Free energy of a mixed-spin Heisenberg cluster of seven sites

Quantum spins a, b, c, d, f, g of size 1/2 and e of size 5/2 have H = ΣJ S·S′ = a·e + b·e + c·e + d·e + e·g + 3 (a·f + b·f + c·f + d·f). With ħ and Boltzmann's constant 1, bound F = −T ln Z at T = 2.

Bounds are rounded outwards (lower ones down, upper ones up), and the gaps between them come from the printed numbers.

There are 2⁶ × 6 = 384 states. With X = S(S + 1) = 3/4 and 35/4, the means mₙ of Hⁿ over them are m₁ = 0, m₂ = ΣJ²XX′/3 = (5×(3/4)×(35/4) + 4×9×(3/4)²)/3 = 283/16 and, with no triangles, m₃ = −ΣJ³XX′/6 = −(5×(3/4)×(35/4) + 4×27×(3/4)²)/6 = −499/32. Exact integer traces give the next ones as 247589/256, −659095/256, 332414943/4096, −3186475089/8192.

Adding angular momenta, e·(a + b + c + d + g) ≥ −35/4 and 3 f·(a + b + c + d) ≥ −9/2, so H ≥ −53/4. Parallel spins give the ceiling 37/4.

Z/384 is the mean over the spectrum of φ(x) = exp(−(1/2)x), whose derivatives alternate in sign. A Gauss, Radau or Lobatto rule replaces the spectrum by a few weighted nodes with the same first K moments. It fixes none, one or both of those two ends as nodes, and the others are the roots of an orthogonal polynomial. By Hermite's remainder it overestimates Z if it has a node at −53/4, and otherwise underestimates it.
K = 2: Radau gives (283/3092) φ(−53/4) + 0.9085 φ(283/212) ≈ 68.98 + 0.47, so F ≥ −20.383.
   Radau gives 0.8287 φ(−283/148) + (283/1652) φ(37/4) ≈ 2.156 + 0.002, so F ≤ −13.439.
K = 3: Lobatto gives 0.04479 φ(−53/4) + 0.8431 φ(−0.5259) + 0.1121 φ(37/4) ≈ 33.758 + 1.097 + 0.001, so F ≥ −19.004.
   Gauss, from the roots of 4528x² + 3992x − 80089, gives 0.44788 φ(−4.6695) + 0.5521 φ(3.788) ≈ 4.625 + 0.083, so F ≤ −14.999.
K = 4: Radau, from the roots of x² − 2.4006x − 13.306, gives 0.022578 φ(−53/4) + 0.6025 φ(−2.640) + 0.3749 φ(5.040) ≈ 17.017 + 2.255 + 0.030, so F ≥ −17.822.
   Radau, from the roots of 688528x² + 3640664x − 6377527, gives 0.23771 φ(−6.6752) + 0.6950 φ(1.388) + 0.06729 φ(37/4) ≈ 6.692 + 0.347 + 0.001, so F ≤ −15.804.
K = 5: Lobatto, from the roots of x² + 2.0590x − 10.961, gives 0.013399 φ(−53/4) + 0.37248 φ(−4.4966) + 0.5619 φ(2.438) + 0.05218 φ(37/4) ≈ 10.099 + 3.528 + 0.166 + 0.001, so F ≥ −17.150.
   Gauss, from the roots of x³ + 2.2576x² − 52.689x − 24.338, gives 0.12797 φ(−8.2717) + 0.6619 φ(−0.4548) + 0.21017 φ(6.469) ≈ 8.004 + 0.831 + 0.008, so F ≤ −16.260.
K = 6: Radau, from the roots of x³ − 2.24230x² − 41.8865x + 35.5380, gives 0.0092595 φ(−53/4) + 0.23732 φ(−5.8914) + 0.61476 φ(0.82539) + 0.13866 φ(7.3083) ≈ 6.98 + 4.51 + 0.41 + 0.004, so F ≥ −16.856.
   Radau, from the roots of x³ + 8.4734x² − 19.823x − 81.912, gives 0.06699 φ(−9.648) + 0.49002 φ(−2.385) + 0.40114 φ(3.560) + 0.041854 φ(37/4) ≈ 8.34 + 1.61 + 0.07 + 0.0004, so F ≤ −16.510.

Twenty traces took 0.02 s. Gaps are relative to −T ln 384 − F, which is 4.75 at the last row's midpoint, and some odd K are skipped.
K | F ≥ | F ≤ | gap
6 | −16.856 | −16.510 | 7.3%
7 | −16.704 | −16.591 | 2.4%
8 | −16.669 | −16.634 | 0.74%
9 | −16.6515 | −16.6428 | 0.18%
10 | −16.6488 | −16.6466 | 0.046%
12 | −16.647406 | −16.647314 | 0.0019%
14 | −16.6473481 | −16.6473451 | 6.3×10⁻⁵%
For the lower bound at K = 6, the bond-by-bond floor −71/4 gives −17.434, and the floor −12.62 from a certified diagonalization gives −16.796.

The susceptibility has χT = tr M²e^(−H/T)/Z, with M = ΣSᶻ. The same rules bound that trace, on the spectrum weighted by M², and it is divided by the opposite bound on Z. The mean of M² over all states is ΣX/3 = 53/12, that of M²H is (2/9)ΣJXX′ = 211/24, and higher powers of H give 5865/64, 76571/192, 4877147/1024, 156127201/6144. With K = 12:
T | F ≥ | F ≤ | χT ≥ | χT ≤
8 | −48.753 | −48.752 | 3.419 | 3.420
4 | −26.172 | −26.171 | 2.606 | 2.607
2 | −16.648 | −16.647 | 1.481 | 1.482
1 | −13.75 | −13.72 | 0.63 | 0.67
1/2 | −13.16 | −12.92 | 0.16 | 0.73